Onsager's bound for 60 ions in an anisotropic harmonic trap

60 classical point ions move in three dimensions, each of charge q = 1. A pair at distance r has the energy qq′/r, and the trap gives each particle (x² + 4y² + 9z²)/2. Enclose the lowest energy E₀.

Bounds are rounded outwards (lower ones down, upper ones up), and the balanced spring constants down. Gaps come from the printed bounds.

Onsager's idea is to smear each charge over a ball of radius a. By Newton's theorem that can only lower the repulsions, and it adds the self-energy 3q²/(5a). The result is a charged fluid, whose energy is convex in its density, so it can't lie below the fluid's equilibrium.

The fluid. A uniform ellipsoid with charge Q = 60 cancels the trap if its semi-axes have the product 3Q/14 = 90/7 and its depolarizing factors are 1/14, 2/7 and 9/14. The semi-axes X, Y, Z = 5.93529, 2.16123, 1.00232 balance spring constants of 0.99999, 3.99996, 8.99988, just below the true ones, which keeps the bound valid. Its energy is 0.9Q² R_F(X², Y², Z²) = 3240 × 0.3497368 ≈ 1133.147, with Carlson's elliptic integral.

Smearing also raises a particle's trap energy by (7/5)qa². The two costs are least at a³ = (3/14)q, when the ball has the fluid's density, and then total 0.9q²/a. So a = 0.5984, and with the unrounded a each particle costs 1.50399. Subtracting 90.239 gives E₀ ≥ 1042.90.

The best of 300 numerical descents gives 1042.90 ≤ E₀ ≤ 1044.62. Smearing adds 4.297 to each of its second moments Σqx², which the table compares with the fluid's.
axis | fluid's edge | farthest particle | fluid's moment | crystal's | smeared crystal's
x | 5.94 | 5.28 | 422.7 | 417.5 | 421.8
y | 2.16 | 1.69 | 56.05 | 52.11 | 56.41
z | 1.00 | 0.50 | 12.06 | 7.832 | 12.13

Overlapping balls account for 15.3% of the gap (uncertified, from unrounded values): 184 pairs within 1.20, the closest at 0.90. The rest is the smeared crystal's energy above the fluid's. Relative to the correlation energy, 88.53, by which the crystal undercuts the 1133.147 of the fluid, the gap is 1.9%. Other shapes, each at its best size, do no better:
smearing | lower bound | gap
hollow spheres | 1038.40 | 7.0%
Gaussian clouds | 1039.84 | 5.4%

By the virial theorem the trap holds a third of E₀, so in any ground state its energy is between 347.63 and 348.21.